A trapped particle with a non-parabolic dispersion

(a) A particle on the line has the energy K + x², with ħ = 1 and K = (1/2)√(1 + p²) − 6/√(1 + p²), where p is its momentum. Enclose its lowest level, written E₀.
(b) Enclose its lowest level among odd states, written E₀. The rest is as in (a).

Bounds are rounded outwards (lower ones down, upper ones up). Gaps and percentages come from the rounded numbers as printed.

(a) In momentum space the trap acts as the kinetic energy and K as the potential. Renaming p as x gives H = −d²/dx² + V. Here V = (1/2)√(1 + x²) − 6/√(1 + x²). The ground state has no node, so work among even states. Put y = 1/√(1 + x²) ∈ (0, 1], so that y′ = −xy³, x² = 1/y² − 1 and V = 1/(2y) − 6y.

For real W(x), integrating ‖ψ′ + Wψ‖² by parts gives H = A†A + U, with A = d/dx + W and U = V + W′ − W². As A†A ≥ 0, E₀ ≥ inf U, and a number lies under U if the difference can be written with no negative term.

With W = axy, U = 1/(2y) − a² − 6y + a²y² + ay³, and inf U is largest near a = 1.40. For W = 4xy/3,
  W′ = 4y³/3 and W² = 16/9 − 16y²/9
  U = 1/(2y) − 16/9 − 6y + 16y²/9 + 4y³/3
  y(U + 169/40) = 1/2 + 881y/360 − 6y² + 16y³/9 + 4y⁴/3 = y(y − 9/10)²(188/45 + 4y/3) + (1 − y)(4471/9000 − 11y/25) + 29/9000 ≥ 0
so E₀ ≥ −169/40 = −4.225.

Upper bound. The mean energy of any trial state is at least E₀. Take ψ = φ = y^(5/2), so that ψ′/φ = −5xy²/2. Averaging over the normalized φ², ⟨yⁿ⁺²⟩/⟨yⁿ⟩ = (n + 4)/(n + 5) and ⟨y⟩ = 9π/32 (a ratio of beta functions), so ⟨1/y⟩ = 3π/8, ⟨y⟩ = 9π/32, ⟨y²⟩ = 4/5 and ⟨y⁴⟩ = 24/35. Then
  kinetic = ⟨25y²/4 − 25y⁴/4⟩ = 5 − 30/7 = 5/7
  potential = ⟨1/(2y) − 6y⟩ = 3π/16 − 27π/16 = −3π/2
and E₀ ≤ 5/7 − 3π/2 < −3.998.

So −4.225 ≤ E₀ ≤ −3.998, a gap of 16% of the zero-point energy (1.42). Numerically (uncertified) E₀ ≈ −4.0776. On the same scale the lower bound misses it by 10%, and the upper by 5.6%.

(b) Here V = (1/2)√(1 + x²) − 6/√(1 + x²). Writing ψ = xf(|x|) makes f a radial function in 3 dimensions, with ∇²f = f″ + 2f′/x and weight x². Below, x stands for |x|.

For real W(x), integrating ‖f′ + Wf‖² by parts gives H = A†A + U, with A = d/dx + W and U = V + div W − W², where div W = W′ + 2W/x.

With W = axy, U = 1/(2y) − a² + (2a − 6)y + a²y² + ay³, and inf U is largest near a = 1.40. For W = 3xy/2,
  div W = 3y + 3y³/2 and W² = 9/4 − 9y²/4
  U = 1/(2y) − 9/4 − 3y + 9y²/4 + 3y³/2
  y(U + 521/250) = 1/2 − 83y/500 − 3y² + 9y³/4 + 3y⁴/2 = (y − 3/5)²(41/50 + 81y/20 + 3y²/2) + (1/2)(y − 16/25)² ≥ 0
so E₀ ≥ −521/250 > −2.09.

With W = x(ay + by²), U = 1/(2y) − a² + (−2ab + 2a − 6)y + (a² − b² + b)y² + (2ab + a)y³ + (b² + 2b)y⁴, and inf U is largest near a = 1.82 and b = −0.627. For W = x(9y/5 − 3y²/5),
  div W = 18y/5 − 3y²/5 + 9y³/5 − 6y⁴/5 and W² = 81/25 − 54y/25 − 72y²/25 + 54y³/25 − 9y⁴/25
  U = 1/(2y) − 81/25 − 6y/25 + 57y²/25 − 9y³/25 − 21y⁴/25
  y(U + 48/25) = 1/2 − 33y/25 − 6y²/25 + 57y³/25 − 9y⁴/25 − 21y⁵/25 = (y − 3/5)²[(1 − y)(792/625 + 276y/125 + 21y²/25) + 357/3125] + (419/156250 − 3y/3125) ≥ 0
so E₀ ≥ −48/25 = −1.92.

Upper bound. Take f = φ = y³, so that f′/φ = −3xy². Averaging over the normalized φ², ⟨yⁿ⁺²⟩/⟨yⁿ⟩ = (n + 3)/(n + 6) and ⟨y⟩ = 32/(15π) (a ratio of beta functions), so ⟨1/y⟩ = 16/(3π), ⟨y⟩ = 32/(15π), ⟨y²⟩ = 1/2 and ⟨y⁴⟩ = 5/16. Then
  kinetic = ⟨9y² − 9y⁴⟩ = 9/2 − 45/16 = 27/16
  potential = ⟨1/(2y) − 6y⟩ = 8/(3π) − 64/(5π) = −152/(15π)
and E₀ ≤ 27/16 − 152/(15π) < −1.53.

So −1.92 ≤ E₀ ≤ −1.53, a gap of 11% of the height above the bottom of the well (3.63). Numerically (uncertified) E₀ ≈ −1.872. On the same scale the lower bounds −2.09 and −1.92 miss it by 6.0% and 1.3%, and the upper by 9.4%.